Barta bounds for the even (0,1) level of charges 3 and 1 in a plane at R = 1.2

An electron in ℝ² has H = −½Δ − 3/r_A − 1/r_B in atomic units, with A and B fixed 1.2 apart. With ξ = (r_A+r_B)/1.2 and η = (r_B−r_A)/1.2, the even (0,1) state is f(ξ)g(η), where f has no node and g has one node. We enclose its energy E without any integral.

Bounds are rounded outwards (lower ones down, upper ones up). Gaps come from the printed bounds.

For E = −(25/18)p², 2r_Ar_B(H−E) acts on fg as the sum of
X = −(ξ²−1)∂² − ξ∂ + p²(ξ²−1) − 4.8ξ and Y = −(1−η²)∂² + η∂ + p²(1−η²) − 2.4η.
X's lowest eigenvalue α and Y's second β grow with p and cancel at this level, so α + β ≥ 0 at some p proves E ≥ −(25/18)p². Barta's inequality, applied between the nodes, keeps them within the ranges of Xf/f and Yg/g for trial functions with the right numbers of nodes. These ratios have poles unless Xf and Yg vanish at the nodes.

From below, take p = 1.83, t = (ξ−1)/(ξ+1) in [0,1), and f = (ξ+1)^(0.812) e^(−1.83ξ)h(t). Then Xf/f has the term (3.66×1.312 − 4.8)ξ ≥ 0.00192, and the rest is −3.37792 − 0.25334t − [t(1−t)²h″ + (0.5 − 7.696t − 0.124t²)h′]/h. Put h = exp(∫v dt) with v = 0.033. That makes the rest
−3.39442 − 0.00047t + 0.00627t² − 0.00109t³,
whose turning and end values are −3.39442 at t = 0, −3.39443 at 0.04 and −3.38970 at 1. Adding the ξ term's 0.00192, α ≥ −3.3926.
Put g = (η−0.787)exp(∫v dη) with v = ℓ + (η−0.787)(0.729 − 0.227η − 0.135η²), where ℓ ≈ 1.03381 has the least degree that makes Yg vanish at 0.787. Then Yg/g = 3.3489 − 2.4η − 3.3489η² − (1−η²)(1.11933 + 0.59368η + 0.30771η² − 0.34343η³ − 0.23048η⁴ + 0.03260η⁵ + 0.01823η⁶) + η(0.46009 + 0.90765η − 0.12076η² − 0.135η³) − (−1.16922 − 2.52162η − 1.728η² + 0.454η³ + 0.27η⁴), the last bracket coming from differentiating the factor (η−0.787). That is
3.39879 − 0.01198η + 0.09837η² + 0.36236η³ + 0.13319η⁴ − 0.37603η⁵ − 0.24871η⁶ + 0.03260η⁷ + 0.01823η⁸,
whose turning and end values are 3.39291 at η = −1, 3.39462 at −0.88, 3.39458 at −0.82, 3.40326 at −0.29, 3.39848 at 0.05, 3.51420 at 0.78 and 3.40682 at 1. So β ≥ 3.3929, α + β ≥ 0.0003, and E ≥ −(25/18)(1.83)² ≥ −4.652. Here and below, coefficients are shown rounded, but each step and value uses the exact ones.

From above, take p = 1.82, and f = (ξ+1)^(0.81) e^(−1.82ξ)h(t). Then Xf/f has the term (3.64×1.31 − 4.8)ξ ≤ −0.0316, and the rest is −3.3534 − 0.2511t − [t(1−t)²h″ + (0.5 − 7.66t − 0.12t²)h′]/h. Put h = exp(∫v dt) with v = 0.03. That makes the rest
−3.3684 − 0.0222t + 0.0054t² − 0.0009t³,
which runs from −3.3684 at t = 0 to −3.3861 at 1. Adding the ξ term's −0.0316, α ≤ −3.400.
Put g = (η−0.78)exp(∫v dη) with v = ℓ + (η−0.78)(0.72 − 0.2η − 0.12η²), where ℓ ≈ 0.9959 has the least degree that makes Yg vanish at 0.78. Then Yg/g = 3.3124 − 2.4η − 3.3124η² − (1−η²)(1.0646 + 0.5481η + 0.3150η² − 0.2906η³ − 0.1989η⁴ + 0.0255η⁵ + 0.0144η⁶) + η(0.4343 + 0.876η − 0.1064η² − 0.12η³) − (−1.1136 − 2.3918η − 1.68η² + 0.4η³ + 0.24η⁴)
= 3.3614 − 0.1220η − 0.0067η² + 0.3324η³ + 0.1539η⁴ − 0.3162η⁵ − 0.2133η⁶ + 0.0255η⁷ + 0.0144η⁸,
whose turning and end values are 3.3899 at η = −1, 3.3952 at −0.50, 3.3323 at 0.36, 3.3484 at 0.70 and 3.2294 at 1. So β ≤ 3.396, α + β ≤ −0.004, and E ≤ −(25/18)(1.82)² ≤ −4.600.

At p = 1.83, α's floor −3.3926 becomes −3.63 without the coefficient 0.033. At p = 1.83, β's floor 3.3929 becomes 2.30 with the node 0.787 at 0.737, 3.05 with the node 0.787 at 0.837, 2.09 without the coefficient 0.729, 2.98 without the coefficient −0.227 and 3.18 without the coefficient −0.135. Without (ξ+1)^(0.812), Xf/f would fall like −2.97ξ and give no bound.

Tuning p, the nodes and the polynomials in the two exponents, of the listed degrees in t and η, gives these bounds on E. It starts from a fit to the finite-difference results below. The slack is how far the floors lie under α and β at the true p.
degrees | lower | upper | gap/(−E) | slack under α, β | time
0, 1 | −11.0 | −3.2 | 168% | 0.2, 1 | 80 ms
0, 2 | −5.11 | −4.54 | 12% | 0.2, 0.06 | 60 ms
1, 3 | −4.75 | −4.57 | 3.9% | 4×10⁻⁵, 0.05 | 0.2 s
1, 4 | −4.647 | −4.629 | 0.39% | 4×10⁻⁵, 0.003 | 0.1 s
2, 5 | −4.646 | −4.634 | 0.26% | 3×10⁻⁶, 0.003 | 0.1 s
3, 7 | −4.64094 | −4.64023 | 0.015% | <10⁻⁶, 0.0002 | 0.1 s
4, 9 | −4.640609 | −4.640568 | 0.00088% | <10⁻⁶, 1×10⁻⁵ | 0.1 s

Finite differences, uncertified, give E ≈ −4.64059 and α = −β ≈ −3.395, with g vanishing at η ≈ 0.786.